Choosing moments to bound the energy of a 16-site piece of the square lattice in the attractive Hubbard model

The sites, with one orbital each, lie on a square grid:

 1   2   3   4   5
 6   7   8       9  10  11
        12  13  14  15  16

The 20 nearest-neighbour bonds are 1–2–3–4–5, 6–7–8, 9–10–11, 12–13–14–15–16, 1–6, 2–7, 3–8, 5–9, 8–12, 9–14, 10–15 and 11–16. The Hamiltonian is H = −t Σ hᵢⱼ + U Σ nᵢ↑nᵢ↓, where hᵢⱼ = Σσ (c†ᵢσ cⱼσ + h.c.) hops along a bond. Here t = 1 and U = −6, so energies are in units of t.

E₀ is the lowest energy of this finite lattice model with eight electrons. Which of 10 families of constraints raise a lower bound on it most?

Bounds are rounded outwards (lower ones down, upper ones up). Unless stated otherwise, gaps and percentages come from the printed numbers.

The one-electron levels are ±2.6180, ±2.4955, ±1.6180, ±1.4955, ±1.2197, ±0.6180, ±0.3820 and ±0.2197, so eight free electrons close a shell below a gap of 0.2758, at a total of −16.45. With the interaction, the best determinant found gives E₀ ≤ −27.917, and a matrix-product state of bond dimension 200 gives E₀ ≤ −29.639. Their difference, 1.722, serves as the correlation energy.

A ground state makes the matrix ⟨A†B⟩ positive semidefinite for A, B in any list of operators, and has ⟨A†(Σnᵢ − 8)⟩ = 0, so the least ⟨H⟩ under these conditions is a lower bound. The first list has 1, cᵢσ, nᵢ, nᵢ↑nᵢ↓, cᵢ↑cᵢ↓, the spins Sᵢ and their adjoints. Averaging over spin rotations and the four permutations of the sites that preserve H leaves 248 unknown moments, and the bound is −40.455, which up to rounding is the free value plus U for four pairs. No state has the optimal moments found. They make site 4 empty, single and double with probabilities p₀ = 0.678, p₁ = 0.000 and p₂ = 0.322, for which Cauchy–Schwarz limits √(⟨h₃₄⟩² + ⟨h₄₅⟩²) to √(8p₁)(√p₀ + √p₂) = 0.00, yet they have √(0.915² + 1.238²) = 1.54.

At site 2 the equations of motion are
  [c₂↑, H] = −c₁↑ − c₃↑ − c₇↑ − 6n₂↓c₂↑,
  [n₂↓c₂↑, H] = −6n₂↓c₂↑ − (n₂↓c₁↑ − S⁻₂c₁↓ + c†₁↓c₂↑c₂↓) − (n₂↓c₃↑ − S⁻₂c₃↓ + c†₃↓c₂↑c₂↓) − (n₂↓c₇↑ − S⁻₂c₇↓ + c†₇↓c₂↑c₂↓).
They suggest some of these 10 candidates, each taken together with adjoints, spin-rotated images and i ↔ j:
- Hubbard operators: nᵢ↓cᵢ↑ on the 16 sites
- bond hops: c†ᵢσ cⱼσ′ on the 20 bonds
- bond pairs: cᵢσ cⱼσ′ on the 20 bonds
- charge-dressed electrons: nᵢcⱼ↑ on the 20 bonds
- pair-dressed holes: c†ⱼ↓cᵢ↑cᵢ↓ on the 20 bonds
- spin-3/2 operators: S⁺ᵢcⱼ↓ on the 20 bonds
- assisted hops: Σσ (nᵢ,−σ − ½)c†ᵢσ cⱼσ on the 20 bonds
- distant charge dressings: nᵢcₖ↑ on the 24 pairs i, k two bonds apart
- distant pair dressings: c†ₖ↓cᵢ↑cᵢ↓ on the 24 pairs i, k two bonds apart
- three-site density matrices: ρ ⪰ 0 on the 32 connected triples

Each round tries every candidate left. The table gives the share of the remaining gap that it closes, and the best is kept. A row ends when its family is kept, and too large means over 3500 moments. Nothing tried in round 6 reaches 2%, so we stop there. Figures for sets whose bounds aren't printed use unrounded values.

candidate | round 1 | round 2 | round 3 | round 4 | round 5 | round 6
Hubbard operators | 87%
bond hops | 72% | 0% | 1% | 0% | 1% | too large
bond pairs | 0% | 0% | 0% | 1% | 0.1% | 0.3%
charge-dressed electrons | 0% | 47%
pair-dressed holes | 0% | 12% | 37%
spin-3/2 operators | 0% | 0% | 0% | 0% | 0% | <0.1%
assisted hops | 50% | <0.1% | 0% | 0% | too large | too large
distant charge dressings | 0% | 14% | 11% | 24% | too large | too large
distant pair dressings | 0% | 11% | 20% | 32%
three-site density matrices | 77% | 29% | 7% | 11% | 9%

round | added | moments | largest block | seconds for the kept set | E₀ ≥ | gap/correlation energy
1 | Hubbard operators | 344 | 8 | 0.1 | −31.040 | 81%
2 | charge-dressed electrons | 817 | 18 | 0.8 | −30.375 | 43%
3 | pair-dressed holes | 1612 | 28 | 3.4 | −30.105 | 27%
4 | distant pair dressings | 2963 | 40 | 15 | −29.957 | 18%
5 | three-site density matrices | 3307 | 40 | 21 | −29.927 | 17%

The charge-dressed electrons work together with the Hubbard operators: they raise the bound by under 0.001 in round 1, but by 0.665 in round 2. Once the Hubbard operators are in, the gain from three-site density matrices falls from 8.286 to 0.408. Leaving one family out of the final set multiplies its gap by 4.9 (Hubbard operators), 1.64 (charge-dressed electrons), 1.84 (pair-dressed holes), 1.44 (distant pair dressings) and 1.10 (three-site density matrices).

Here are some uncertified moments of the optima found, beside the symmetry-averaged trial state's. Spin correlations are left out where the energy needn't fix them yet.

moment | round 1 | round 2 | round 5 | trial state
⟨n₁⟩ | 0.355 | 0.327 | 0.362 | 0.380
⟨n₂⟩ | 0.579 | 0.617 | 0.565 | 0.573
⟨n₃⟩ | 0.634 | 0.668 | 0.603 | 0.606
⟨n₄⟩ | 0.432 | 0.388 | 0.470 | 0.441
⟨n₁↑n₁↓⟩ | 0.138 | 0.128 | 0.143 | 0.151
⟨n₂↑n₂↓⟩ | 0.228 | 0.241 | 0.219 | 0.225
⟨n₃↑n₃↓⟩ | 0.255 | 0.268 | 0.239 | 0.245
⟨n₄↑n₄↓⟩ | 0.174 | 0.156 | 0.193 | 0.182
⟨h₁₂⟩ | 0.572 | 0.531 | 0.518 | 0.528
⟨h₁₆⟩ | 0.482 | 0.398 | 0.435 | 0.449
⟨h₂₃⟩ | 0.631 | 0.647 | 0.543 | 0.489
⟨h₂₇⟩ | 0.660 | 0.692 | 0.634 | 0.623
⟨h₃₄⟩ | 0.613 | 0.559 | 0.562 | 0.520
⟨h₃₈⟩ | 0.662 | 0.683 | 0.596 | 0.576
⟨h₄₅⟩ | 0.544 | 0.431 | 0.519 | 0.458
⟨S₁·S₂⟩ | – | – | −0.026 | −0.026
⟨S₁·S₆⟩ | – | – | −0.022 | −0.022
⟨S₂·S₃⟩ | – | – | −0.027 | −0.022
⟨S₂·S₇⟩ | – | – | −0.033 | −0.030
⟨S₃·S₄⟩ | – | – | −0.029 | −0.026
⟨S₃·S₈⟩ | – | – | −0.031 | −0.027

With the multipliers checked in interval arithmetic, the families kept give −29.927 ≤ E₀ ≤ −29.639. For other values of U, here is the bracket with the first list and Hubbard operators, and the share of it that one more family closes.

U | −8 | −2 | 1 | 2 | 4 | 8 | 16
E₀ ≤ | −36.389 | −19.243 | −15.549 | −14.870 | −13.963 | −13.098 | −12.472
E₀ ≥ | −37.655 | −19.946 | −15.830 | −15.550 | −15.239 | −14.957 | −14.754
bond hops | 0% | 1% | 2% | 5% | 9% | 12% | 12%
bond pairs | 0% | 0% | 0% | 0% | 0% | 0% | 0%
charge-dressed electrons | 50% | 44% | 46% | 40% | 36% | 34% | 34%
pair-dressed holes | 14% | 7% | 9% | 8% | 5% | 3% | 1%
spin-3/2 operators | 0% | 0% | 0% | 0% | 0% | 0% | 0%
assisted hops | 0% | 0.2% | 7% | 16% | 24% | 34% | 46%
distant charge dressings | 14% | 9% | 11% | 9% | 7% | 6% | 5%
distant pair dressings | 10% | 12% | 15% | 11% | 6% | 3% | 1%
three-site density matrices | 32% | 20% | 32% | 31% | 32% | 32% | 31%